A pseudospin-7/2 Bose gas with collision energies 0, 0, 1, 7: bounds for all particle numbers

N bosons share the 8 states of a pseudospin f = 7/2, such as the lowest Landau level of a sphere with 7 vortices. With n_F the number of pairs of total spin F = 1, 3, 5, 7,
H = n₅ + 7 n₇.
Bound the ground-state energy E_N for every N, and the energy per pair e = lim 2E_N/N².

Bounds are rounded outwards (lower ones down, upper ones up). Gaps and percentages come from the printed numbers.

The energy per pair is linear in the fractions x_F of pairs with each F, and any condensate bounds it from above. In one Zeeman state the x_F are squared Clebsch–Gordan coefficients, and the energies are about 7 for |7/2⟩, 4.231 for |5/2⟩, 3.340 for |3/2⟩ and 3.075 for |1/2⟩. The lowest has x = (4/21, 2/11, 20/91, 175/429). Among all superpositions of two Zeeman states, the following have the two lowest interior minima. The state √p |5/2⟩ + √(1 − p) |−5/2⟩ has (55/13) p² + (55/13) (1 − p)² + (1370/1001) p(1 − p), which is 2460/1001 ≤ 2.458 at p = 1/2. The state √p |5/2⟩ + √(1 − p) |−3/2⟩ has (55/13) p² + (1433/429) (1 − p)² + (7636/3003) p(1 − p), which is at most 2.490 at p = 0.411. Varying all 8 amplitudes gives e ≤ 2.452, with x ≈ (0.1173, 0.1473, 0.4493, 0.2861).

For k = 1, …, 7, the rank-k multipole's square, N + 2 Σ R_k(F) n_F with the 6j symbol R_k(F) = 8{7/2 7/2 F; 7/2 7/2 k}, isn't negative. So G_k = Σ R_k(F) x_F ≥ −1/(N − 1), which tends to 0. Minimizing over the x_F under such conditions bounds e from below. Start from e ≥ 0 at x₁ = 1, and each time impose the violated one that gains most. Bounds come from the unrounded minima.
1. G₁ = (−59 x₁ − 39 x₃ − 3 x₅ + 49 x₇)/63 is −59/63 there. Imposing G₁ ≥ 0 gives e ≥ 1.346, at x₅ = 49/52 and x₇ = 3/52. In its place, G₅ (which was −0.048) would give 0.034, G₃ (which was −0.62) would give no gain and G₆ (which was −0.33) would give no gain.
2. G₂ = (85 x₁ + 5 x₃ − 55 x₅ + 49 x₇)/105 is −7/15 there. Imposing G₂ ≥ 0 gives e ≥ 2.408, at x₁ = 7/36, x₅ = 7/13 and x₇ = 125/468.
3. G₃ = (−143 x₁ + 93 x₃ − 3 x₅ + 49 x₇)/231 is −7/99 there. Imposing G₃ ≥ 0 gives e ≥ 2.435, at x₁ ≈ 0.146, x₃ ≈ 0.093, x₅ ≈ 0.482 and x₇ ≈ 0.279.
All 7 now hold. As Σ x_F = 1,
x₅ + 7 x₇ = 1393/572 + (48/11) G₁ + (1335/572) G₂ + (5/13) G₃,
so for every N, (1393/572) N(N − 1) − (4051/572) N ≤ 2E_N ≤ 2.452 N(N − 1).

Unrounded, the best condensate has G₁ ≈ 5.5×10⁻⁵, G₂ ≈ 0.00014, G₃ ≈ 0.041, G₄ ≈ 0.20, G₅ ≈ 0.16, G₆ ≈ 0.093, G₇ ≈ 0.13. With its energy rounded up to 2.452, the excess of 0.017 over 2.435 comes from the certificate's terms (multiplier times value in the unrounded state), led by (5/13)·0.0415 for G₃ (94%). The other 6% is rounding and smaller terms.

Any q of the bosons have at least the q-particle ground energy, so that energy per pair also bounds e. It can be taken for the plain H, or after subtracting the best multiples of the G_k.
q | levels | e ≥, plain | e ≥, with G_k | gap | time
2 | 4 | 0.000 | 2.435 | 2.2% | 1 ms
3 | 10 | 0.277 | 2.435 | 2.2% | 60 ms
4 | 24 | 0.619 | 2.435 | 2.2% | 70 ms
6 | 94 | 1.395 | 2.435 | 2.2% | 0.1 s
8 | 289 | 1.629 | 2.435 | 2.2% | 0.2 s
Gaps are shares of 29/9 − 2.452, the gain over the mean pair energy. So 2.435 ≤ e ≤ 2.452. With the energy capped at that upper bound, the linear program proves that the optimal condensate has 0.116 ≤ x₁ ≤ 0.149 and a spin per boson, √(15.75 G₁), of at most 0.25.

At finite N, the bounds on E_N are:
N | ≥ (same certificate) | ≥ (linear program at this N) | ≤ (diagonalization) | ≤ (condensate)
6 | 15.2 | 15.6 | 21.0 | 36.8
8 | 39.8 | 40.1 | 45.7 | 68.7
9 | 55.8 | 56.0 | 63.1 | 88.3
12 | 118.2 | 118.2 | 124.8 | 161.9
16 | 235.5 | 235.5 | 246.5 | 294.3